Error bounds on the dipole moment μ_z of 4-pyrone

4-Pyrone, C₅H₄O₂, is the planar ring O–CH–CH–C(O)–CH–CH, numbered 1 to 6 in that order, with O7 on C4. The ring atoms lie on a circle in the yz plane, with z pointing from its centre to O1 and numbers increasing from +z towards +y, and outside bonds are radial. Its bonds, and their symmetric copies, are O1–C2 = 1.34, C2–C3 = 1.36, C3–C4 = 1.47, C4–O7 = 1.23 and C–H = 1.09 Å. Ĥ is the Coulomb Hamiltonian of 8 π electrons (42 more are frozen) in 7 orbitals: π₁² π₂² π₃² π₄² of Hartree–Fock (RHF) in cc-pVDZ, and the 3 virtual π combinations closest to the STO-3G space. Its rounded integrals define a finite-basis problem, not the continuum one. Energies are in mEh, with totals counted from E(RHF) = −341.382 Eh. The Fock levels are π₁ −670 (66% on O1), π₂ −529 (44% on O7), π₃ −401 (26% each on C2 and C6), π₄ −352 (27% on O7), π₅ 179 (28% on C4), π₆ 224 (26% each on C3 and C5) and π₇ 413 (34% on C4). Percentages are uncertified weights of orbitals on atoms and, below, of vectors in excitations i → a of the RHF determinant (only the largest are listed).

ψ is the lowest of 260 ¹A₁ states (in C₂v), and A is the dipole moment μ_z, Σqz over all charges q, about the centre of nuclear charge (in D). Operators are projected on these states. Atomic orbitals are the valence STO-3G functions, projected on the active orbitals and Löwdin-orthogonalized. Enclose ⟨A⟩ in ψ from the means E, a and standard deviations σ, Δ of Ĥ, A in trial states φ: configuration interaction truncated by excitation rank. A sharp floor under the second level may be used. Bounds are rounded outwards. Widths are taken from the printed bounds; other table entries, intermediate steps and diagnostics use unrounded values.

As an exception, ratios quoted in the text come from the printed numbers. Bounds on sin θ and the margin after ± are rounded up, and the worst-case cos θ down.

The one-electron matrix of A has the rounded eigenvalues −8.18, −5.08, −5.02, 1.25, 1.36, 5.21, 10.92, and the frozen electrons add 5.70. Filling the unrounded ones from either end with 4 pairs gives A₋ = −28.4 ≤ A ≤ A₊ = 43.2. Shell by shell, RHF gives 5.701 (frozen electrons) − 2×6.749 (π₁) + 2×6.574 (π₂) − 2×2.030 (π₃) + 2×1.535 (π₄) ≈ 4.36. The determinant's Δ² = 2×4.50² (π₄ → π₅) + 2×3.22² (π₃ → π₆) + 2×1.13² (π₂ → π₇) + 2×0.643² (π₂ → π₅) + … ≈ 8.04², and its σ² = 248² is 10% π₃² → π₆², 10% π₃ π₄ → π₆ π₇ and 9.1% π₃ π₄ → π₅ π₆. The second ¹A₁ level (67% π₄ → π₅), rounded down, is β = 242. A verified Cholesky factorization of Ĥ − β plus a rank-one term proves that only ψ lies below it (this step needs the whole matrix, and is not timed below).

Write ψ = φ cos θ + χ sin θ, with χ ⊥ φ. Any admixture of levels above β adds to the spread of φ's energy, so (Temple, Eckart) tan θ ≤ σ/(β − E), which for CISD is 80.09/(242 + 69.4): at worst, sin θ = 0.2491 and cos θ = 0.9684. If B ⪰ 0 has mean b in φ, Cauchy–Schwarz gives ⟨B⟩ ≥ ⟨ψ|B|φ⟩²/b ≥ (b cos θ − Δ sin θ)²/b for a positive bracket (Weinhold). Here a = 3.48 and Δ = 6.865. For B = A + 28.4 the bracket is 31.88×0.9684 − 6.865×0.2491 = 29.16, so ⟨A⟩ ≥ −28.4 + 29.16²/31.88 ≈ −1.8. For B = 43.2 − A the bracket is 39.72×0.9684 − 6.865×0.2491 = 36.75, so ⟨A⟩ ≤ 43.2 − 36.75²/39.72 ≈ 9.2. Without Δ, the bound a ± (A₊ − A₋) sin θ = 3.48 ± 17.9 is 3.3 times as wide.

The same steps for each trial state, with the milliseconds taken to find it, give:
φ | dimension | ms | E | σ | a | Δ | sin θ ≤ | lower | upper
RHF | 1 | <0.1 | 0.0 | 248 | 4.36 | 8.04 | 0.716 | −19.5 | 31.5
CISD | 51 | 0.4 | −69.4 | 80.1 | 3.48 | 6.86 | 0.250 | −1.8 | 9.2
CISDT | 134 | 0.8 | −70.1 | 75.5 | 3.43 | 6.84 | 0.236 | −1.4 | 8.7
CISDTQ | 222 | 2 | −73.5 | 12.7 | 3.32 | 6.72 | 0.0402 | 2.7 | 4.0
CISDTQ5 | 253 | 3 | −73.6 | 10.8 | 3.32 | 6.72 | 0.0341 | 2.8 | 3.9

The RHF value, 4.36, is first excluded by CISDTQ, and CISDTQ5 proves that correlation in this space lowers ⟨A⟩ by 0.4 to 1.6 D. ⟨A⟩ is positive, as CISDTQ is the first to prove. The width at CISDTQ5 is 106% of 1.04, the distance from RHF's 4.36 to the uncertified true 3.32.

Diagonalization (uncertified) gives E₀ = −73.60 and ⟨A⟩ = 3.321, and locates the slack. For some of the trial states, the table compares the bound on sin θ that an exact E₀ would allow with the true value, and then shows what the error χ is made of and how much it changes ⟨A⟩:
φ | E − E₀ | Eckart's √((E − E₀)/(β − E₀)) | true sin θ | χ | unsigned cosine of χ and (A − a)φ | linear term, sin 2θ ⟨χ, Aφ⟩ | ⟨A⟩ − a
CISD | 4.2 | 0.12 | 0.058 | 68% quadruples | 0.19 | −0.15 | −0.16
CISDT | 3.5 | 0.11 | 0.051 | 87% quadruples | 0.14 | −0.099 | −0.11
CISDTQ | 0.068 | 0.015 | 0.0055 | 57% 6-fold excitations | 0.053 | −0.0039 | −0.0041
CISDTQ5 | 0.045 | 0.012 | 0.0042 | 97% 6-fold excitations | 0.034 | −0.0019 | −0.0021

At CISDT, the bound on sin θ is 4.6 times the truth: it allows for an error only 316 above E₀, while the root-mean-square excitation is 1490. For CISDT, (A − a)φ is 89% singles and χ mainly quadruples, and taking the two as parallel overstates the linear term 7.1-fold.

With CISDTQ5's sin θ ≤ 0.0341, other observables are bounded too:
observable | range | RHF | a | Δ | lower | upper
double occupancy of C3, n↑n↓ in its atomic π orbital, averaged over its C₂v images | [0, 1] | 0.292 | 0.211 | 0.283 | 0.191 | 0.231
C6–O1 spin correlation, the scalar product of the π spins on the two atoms, averaged over its C₂v images | [−0.5, 0.25] | −0.052 | −0.051 | 0.154 | −0.062 | −0.040